Consistent marginals for a spin-½ chain with XX, XZ, ZX and Z terms

Each site n ∈ ℤ has a spin ½, with Pauli matrices Xₙ, Yₙ, Zₙ, and

H = Σₙ [−XₙXₙ₊₁ − XₙZₙ₊₁ − ZₙXₙ₊₁ − 2 Zₙ].

Bound the ground-state energy per site, e, by requiring a cluster's density matrix to look translation invariant.

Gaps and percentages come from the printed, rounded numbers, unless stated otherwise.

On sites 1, 2, 3, sharing each term equally among its copies gives

K = −(1/2) (X₁X₂ + X₂X₃ + X₁Z₂ + X₂Z₃ + Z₁X₂ + Z₂X₃) − (2/3) (Z₁ + Z₂ + Z₃),

whose translates add up to H. The lowest of the 8 levels of K is −2.9933. So e ≥ −2.9933 (bounds are verified and rounded outwards). Averaged over translations, the true state has the same reduced density matrix (marginal) on sites 1, 2 and on 2, 3, and minimizing ⟨K⟩ under that condition raises the bound to −2.9474. To see what matters, each row below requires one more operator to have the same mean on all its copies in the cluster. Each was picked for its gain and simplicity, from up to 13 tried at that step.

operator | copies' means in the previous optimal density matrix | e ≥ | part of the full gain so far
Zₙ | 0.81, 0.60, 0.81 | −2.9571 | 79%
Xₙ | 0.668, 0.655, 0.668 | −2.9474 | 100%

The multipliers of these conditions add terms that cancel between translates. Rounded, they give the certificate

K′ = −0.5 X₁X₂ − 0.5 X₂X₃ − 0.5 X₁Z₂ − 0.5 X₂Z₃ − 0.5 Z₁X₂ − 0.5 Z₂X₃ + 0.2 Z₁ − 2.4 Z₂ + 0.2 Z₃ + 0.6 X₁ − 1.2 X₂ + 0.6 X₃.

The lowest of the 8 levels of K′ is −2.950105. So e ≥ −2.9502. The last row's −2.9474 uses the multipliers before rounding, in a separate certificate.

On sites 1…4, equal shares give −2.97972, and equal marginals on 1, 2, 3 and on 2, 3, 4 give −2.946016.

operator | copies' means in the previous optimal density matrix | e ≥ | part of the full gain so far | lost if only this row is dropped (from unrounded values)
Zₙ | 0.83, 0.67, 0.67, 0.83 | −2.95281 | 80% | 25%
Xₙ | 0.665, 0.660, 0.660, 0.665 | −2.95004 | 88% | 18%
XₙXₙ₊₁ | 0.377, 0.414, 0.377 | −2.94609 | 99.8% | 12%

Rounded, the multipliers of these conditions give

K″ = −0.435 X₁X₂ − 0.13 X₂X₃ − 0.435 X₃X₄ − 0.335 X₁Z₂ − 0.33 X₂Z₃ − 0.335 X₃Z₄ − 0.335 Z₁X₂ − 0.33 Z₂X₃ − 0.335 Z₃X₄ + 0.16 Z₁ − 1.16 Z₂ − 1.16 Z₃ + 0.16 Z₄ + 0.51 X₁ − 0.51 X₂ − 0.51 X₃ + 0.51 X₄.

The lowest of the 16 levels of K″ is −2.946312. So e ≥ −2.94632. The last row's −2.94609 uses the multipliers before rounding, and the full −2.946016 uses all the conditions, in separate certificates.

Matrix-product states of bond dimension χ give e ≤ −2.946002 (χ = 2) and −2.946010 (χ = 4 to 32). The best product state found has −2.930283, so the correlation energy is about 0.015727. The table's three lower bounds impose no condition, equal means for the terms of H, and equal marginals. The gap from the third to −2.946010 is given relative to the correlation energy.

cluster | states | no condition | terms of H | marginals | gap | time
1, 2 | 4 | −3 | −3 | −3 | 343% | 0.4 s
1, 2, 3 | 8 | −2.9933 | −2.9516 | −2.9474 | 8.8% | 0.02 s
1…4 | 16 | −2.97972 | −2.94639 | −2.946016 | 0.038% | 0.02 s
1…5 | 32 | −2.975 | −2.946040 | −2.946016 | 0.038% | 0.03 s
1…6 | 64 | −2.971 | −2.946022 | −2.946011 | 0.0064% | 0.1 s

Hence −2.946011 ≤ e ≤ −2.946010. The lower bound comes from the marginals on sites 1…6, by a separate certificate that is not printed.

uncertified mean | optimum on 3 spins | on 6 | trial state
XₙXₙ₊₁ | 0.396 | 0.395 | 0.395
XₙZₙ₊₁ | 0.533 | 0.531 | 0.531
ZₙXₙ₊₁ | 0.533 | 0.531 | 0.531
Zₙ | 0.743 | 0.744 | 0.744
Xₙ | 0.655 | 0.659 | 0.659

The optimum has entropy under 0.01 bits on sites 1, 2, 3 but 0.04 on 1, 2, a drop that no translation-invariant state can have. On 1…6 the drop is 0.013 bits.

With coefficient g on O = Zₙ, equal marginals within sites 1…6 and freshly optimized trial states with χ ≤ 16 give:

g | e ≥ | e ≤ | product state | gap | ⟨O⟩ at the optimum | in the trial state
−0.5 | −1.948351 | −1.948288 | −1.900000 | 0.13% | 0.576 | 0.576
−1 | −2.252263 | −2.252260 | −2.216101 | 0.0083% | 0.639 | 0.639
−2 | −2.946011 | −2.946010 | −2.930283 | 0.0064% | 0.744 | 0.744
−3 | −3.731296 | −3.731295 | −3.726993 | 0.023% | 0.822 | 0.822
−4 | −4.581974 | −4.581973 | −4.581652 | 0.31% | 0.876 | 0.876